An electron in a layer with an electric field, a magnetic field and a Robin wall: Temple and Lehmann bounds

In effective atomic units, H = −½ d²/dz² − 0.25z + 0.03125z² acts in the 1D continuum region 0 < z < 4, with ∂ψ/∂z = ½ψ at z = 0 and ψ = 0 at z = 4. The electric force is 0.25, towards the right wall. A magnetic field B = 0.25 lies in the plane of the walls, and the momentum along them centres its parabola at z = 0. Enclose E, the lowest level.

Bounds, including intermediate ones, are rounded outwards (lower ones down, upper ones up). Gaps and percentages come from the printed numbers.

If E < ρ ≤ E₂, the second level, then (H − E)(H − ρ) ≥ 0. That gives Temple's E ≥ ⟨H⟩ − variance/(ρ − ⟨H⟩) whenever ⟨H⟩ < ρ. Since −0.25z + 0.03125z² ≥ −0.5, and the second level without it is at least 0.8086, E₂ ≥ 0.3086. Rounding down, take ρ = 0.3.

Put z = 4x and write ψ = f(x). On 0 < x < 1,
  Hf = [−f″ − (32x − 16x²)f]/32.
The measure is dx, and f needs f′(0) = 2f(0) and f(1) = 0. The first three basis functions are
  f₁ = 1 + 2x − 3x²,  Hf₁ = 3/16 − x − (3/2)x² + 4x³ − (3/2)x⁴
  f₂ = x² − x³,  Hf₂ = −1/16 + (3/16)x − x³ + (3/2)x⁴ − ½x⁵
  f₃ = x³ − x⁴,  Hf₃ = −(3/16)x + (3/8)x² − x⁴ + (3/2)x⁵ − ½x⁶
i, j | ⟨fᵢ, fⱼ⟩ | ⟨fᵢ, Hfⱼ⟩ | ⟨Hfᵢ, Hfⱼ⟩
1, 1 | 17/15 | −229/1680 | 929/26880
1, 2 | 1/12 | −107/6720 | 41/32256
2, 2 | 1/105 | 1/5040 | 1537/887040
1, 3 | 19/420 | −61/6720 | 227/84480
2, 3 | 1/168 | 11/20160 | 5/2464
3, 3 | 1/252 | 101/110880 | 593/205920

Alone, f₁ has ⟨H⟩ = −229/1904 ≈ −0.12027 and variance 0.01603. Subtracting 0.01603/0.4203 ≈ 0.03814 gives E ≥ −0.1585.
The 2×2 secular equation 521472ε² − 214112ε − 38011 = 0 has roots −0.13387 and 0.54447 (rounded up), so E ≤ −0.13387. Lehmann's vector, which maximizes the Temple bound, is near
  f = 2f₁ + f₂ = 2 + 4x − 5x² − x³,
  Hf = 5/16 − (29/16)x − 3x² + 7x³ − (3/2)x⁴ − ½x⁵,
with ⟨H⟩ = −767/6144 ≈ −0.12484 and variance 0.014165. Subtracting 0.014165/0.42484 ≈ 0.03334 gives E ≥ −0.1582.
The 3×3 secular equation 3818496ε³ − 8974400ε² + 2715600ε + 552899 = 0 has roots −0.13748, 0.54101 and 1.9468 (rounded up), so E ≤ −0.13748. Lehmann's vector is near
  f = f₁ + 6f₂ − 5f₃ = 1 + 2x + 3x² − 11x³ + 5x⁴,
  Hf = −3/16 + (17/16)x − (27/8)x² − 2x³ + (25/2)x⁴ − (21/2)x⁵ + (5/2)x⁶,
with ⟨H⟩ = −6637/48950 ≈ −0.13559 and variance 0.001755. Subtracting 0.001755/0.4356 ≈ 0.00403 gives E ≥ −0.13962.

More polynomials close the gap, which is given relative to Δ = E₂ − E ≈ 0.653:
functions | Ritz upper | Temple with Ritz's vector | Lehmann lower | gap/Δ | seconds
1 | −0.120 | −0.159 | −0.159 | 0.060 | 0.002
2 | −0.133 | −0.172 | −0.159 | 0.040 | 0.003
3 | −0.1374 | −0.1414 | −0.1396 | 0.0034 | 0.003
4 | −0.13779 | −0.13816 | −0.13798 | 2.9e-4 | 0.004
6 | −0.13780559 | −0.13780620 | −0.13780585 | 4.0e-7 | 0.007
8 | −0.13780559888 | −0.13780559941 | −0.13780559927 | 6.0e-10 | 0.01

The lower bound that each floor gives, with three functions (the last is min Hψ/ψ for a polynomial with one node):
floor | ρ | Lehmann
potential's minimum | 0.3086 | −0.13946
local energy | 0.515 | −0.13789
At ρ = 0.3, raising the lower bound from −0.1396 to −0.13780559927 closes 82% of the 3-function gap.

Local-energy bounds on the same level with ∂ψ/∂z = −σψ at z = 4:
σ | lower | upper
0 | −0.37858 | −0.37857
0.2 | −0.33137 | −0.33136
2 | −0.19701 | −0.19700
∞ (ψ = 0) | −0.13781 | −0.13780